Beyond T2 with three-electron density matrices: trans-hex-3-ene-1,5-diyne (C₆H₄), (6e, 6o)

The model geometry is planar C2h, with these bond lengths in Å: C1–C2, C5–C6 1.20; C2–C3, C4–C5 1.40; C3–C4 1.34; C1–H1, C6–H4 1.05; C3–H2, C4–H3 1.08. Angles: C2–C1–H1 180°, C1–C2–C3 180°, C4–C5–C6 180°, C5–C6–H4 180°, C2–C3–C4 123°, H2–C3–C4 121°. Dihedral: C2–C3–C4–C5 180°. H is the Coulomb Hamiltonian of 6 electrons in the 6 natural orbitals of a ¹Ag CASSCF/cc-pVDZ solution, with 17 inner orbitals (9 ag, 8 bu) kept full. This finite model is defined by its integrals in double precision, and its lower bounds say nothing about the continuum.

Orbitals (C2h labels; main atomic weights):
1 (au): π(C–C); C2/C5 2p 43%, C3/C4 2p 29%
2 (bg): π(C1–C2, C5–C6); C2/C5 2p 52%, C1/C6 2p 44%
3 (au): π(C3–C4); C3/C4 2p 65%, C1/C6 2p 29%
4 (bg): π*(C3–C4); C3/C4 2p 61%, C1/C6 2p 31%
5 (au): π*(C1–C2, C5–C6); C2/C5 2p 52%, C1/C6 2p 43%
6 (bg): π*(C–C); C2/C5 2p 40%, C3/C4 2p 34%

The determinant Φ with occupations |222000⟩ lies at −229.3984 hartree. E is H's lowest singlet eigenvalue, in millihartree (mEh) from there, and −E will be called the correlation energy. How much of the gap that the two-electron conditions leave do the four three-electron conditions close, and which of them matter?

Energy bounds are rounded outwards (lower ones down, upper ones up). The gaps and percentages that follow come from the printed numbers.

⟨H⟩ is linear in the one- and two-electron density matrices (the moments), so its minimum under conditions that every state obeys is a lower bound, here certified in interval arithmetic. The minimizing moments are called the optimum. With annihilators a, occupations n = a†a and their total N, ⟨B†B⟩ ≥ 0 for any linear combination B of monomials aa (D), a†a† (Q) or a†a (G). For aaa (T1) or a†aa (T2), the three-electron terms cancel in ⟨B†B + BB†⟩ ≥ 0. The moments are spin-invariant, and obey the sum rules ⟨X(N − 6)⟩ = ⟨XS_z⟩ = 0 for X = 1 or a†a.

Full CI (92 ¹Ag functions) gives a state Ψ with the leading weights |222000⟩ 0.895, |220200⟩ 0.033, |121101⟩ 0.014, |211110⟩ 0.012, |112011⟩ 0.0082, |112110⟩ 0.0061. Ψ proves E ≤ −75.8621 and is numerically exact, so a lower bound's gap to that is its own slack. With two-electron moments alone:
conditions | E ≥ | gap | gap over −E | seconds
DQG | −80.08 | 4.2179 | 5.6% | 0.2
DQG+T1 | −76.418 | 0.5559 | 0.73% | 0.3
DQG+T1+T2 | −75.9042 | 0.0421 | 0.055% | 1.1

T1 and T2 each ask only that a sum of two squares be positive. With three-electron moments as further unknowns, each square can be held positive alone: ⟨B†B⟩ ≥ 0 for B of type aaa (D3) and a†a†a† (Q3), which add up to T1, and a†aa (E3) and a†a†a (F3), which add up to T2. The sum rules, now also with X = a†a†aa, tie the 20 electron triples to the 15 pairs. The unknowns grow from 201 to 1,571, and the new conditions are matrices of these sizes, by spatial symmetry.
operators | bg | au
D3, Q3, spin 1/2 | 35 | 35
D3, Q3, spin 3/2 | 10 | 10
E3, F3, spin 1/2 | 108 | 108
E3, F3, spin 3/2 | 45 | 45

Each line below adds some of them to DQG+T1+T2. An eigenvalue is the least value of a condition's mean square over B with coefficients of norm 1, and the last column has those below −10⁻⁵ of the conditions left out, at the optimum found. That optimum is uncertified. Its three-electron moments do not enter ⟨H⟩ and need not be unique, so one violated inequality can sometimes be mended at no cost, even where the whole condition cannot.
added | E ≥ | gap over −E | share of the DQG+T1+T2 gap closed | seconds | eigenvalues
D3 and Q3 | −75.9041 | 0.055% | 0.2% | 6.4 | E3 −0.00078, F3 −0.00090
E3 | −75.8685 | 0.0084% | 85% | 7.8 | Q3 −0.00012, F3 −0.00013
F3 | −75.8687 | 0.0087% | 84% | 8.0 | D3 −0.00009, E3 −0.00010
E3 and F3 | −75.8633 | 0.0016% | 97% | 9.4 | –
all four | −75.8632 | 0.0014% | 97% | 11 | –

With D3 and Q3, the optimum violates F3, for example on orbitals 1 [π(C–C)], 2 [π(C1–C2, C5–C6)], 4 [π*(C3–C4)], 5 [π*(C1–C2, C5–C6)] and 6 [π*(C–C)]. Take B₁ = a†₂↑a†₅↑a₅↓, B₂ = a†₁↑a†₅↑a₆↓, B₃ = a†₂↑a†₆↑a₄↓ and B₄ = a†₂↑a†₄↑a₆↓.
rounded mean of | Ψ | optimum
B₁†B₁ = (1−n₂↑)(1−n₅↑)n₅↓ = n₅↓ − n₂↑n₅↓ − n₅↑n₅↓ + n₂↑n₅↑n₅↓ | 0.008375 | 0.008421
B₂†B₂ = (1−n₁↑)(1−n₅↑)n₆↓ | 0.006606 | 0.006659
B₃†B₃ = (1−n₂↑)n₄↓(1−n₆↑) | 0.006112 | 0.006101
B₄†B₄ = (1−n₂↑)(1−n₄↑)n₆↓ | 0.004499 | 0.004485
B₁†B₂ = −(1−n₅↑)a†₁↑a†₅↓a₆↓a₂↑ | 0.006743 | 0.006806
B₁†B₃ = −(1−n₂↑)a†₅↓a†₆↑a₅↑a₄↓ | −0.002848 | −0.002883
B₁†B₄ = −(1−n₂↑)a†₄↑a†₅↓a₆↓a₅↑ | −0.003558 | −0.003586
B₂†B₃ = a†₆↓a₅↑a₁↑a†₂↑a†₆↑a₄↓ = −a†₂↑a†₆↑a†₆↓a₅↑a₄↓a₁↑ | −0.001617 | −0.001593
B₂†B₄ = n₆↓a†₂↑a†₄↑a₅↑a₁↑ | −0.002526 | −0.002479
B₃†B₄ = −(1−n₂↑)a†₄↑a†₄↓a₆↓a₆↑ | −0.002143 | −0.002182
For B = 5B₁ − 3B₂ + 3B₃ + 4B₄, the last column gives ⟨B†B⟩ = 25×0.008421 + 9×0.006659 + 9×0.006101 + 16×0.004485 − 30×0.006806 − 30×0.002883 − 40×0.003586 + 18×0.001593 + 24×0.002479 − 24×0.002182 = −0.001183, against 0.004069 in Ψ. T2 lets this pass, because the optimum's ⟨BB†⟩ is about 0.59, which makes up for it. Imposing this 4×4 block alone gains next to nothing.

The optima can be compared with Ψ. In this selection, n with no arrow counts both spins, and S is an orbital's spin.
rounded mean of | Ψ | all four | DQG+T1+T2 | DQG
n₁ | 1.952 | 1.952 | 1.952 | 1.950
n₂ | 1.944 | 1.944 | 1.944 | 1.942
n₃ | 1.888 | 1.888 | 1.888 | 1.882
n₄ | 0.120 | 0.120 | 0.120 | 0.124
n₅ | 0.054 | 0.054 | 0.054 | 0.055
n₆ | 0.043 | 0.043 | 0.043 | 0.047
a†₄↑a†₄↓a₃↓a₃↑ | −0.176 | −0.176 | −0.176 | −0.177
a†₅↑a†₅↓a₂↓a₂↑ | −0.072 | −0.072 | −0.072 | −0.075
a†₄↑a†₄↓a₁↓a₁↑ | −0.050 | −0.050 | −0.050 | −0.063
S₄·S₆ | −0.013 | −0.013 | −0.013 | −0.010
S₁·S₃ | −0.012 | −0.012 | −0.012 | −0.010

So −75.8632 ≤ E ≤ −75.8621. The three-electron conditions divide the gap by about 0.0421/0.0011 = 38, for 10 times the run time.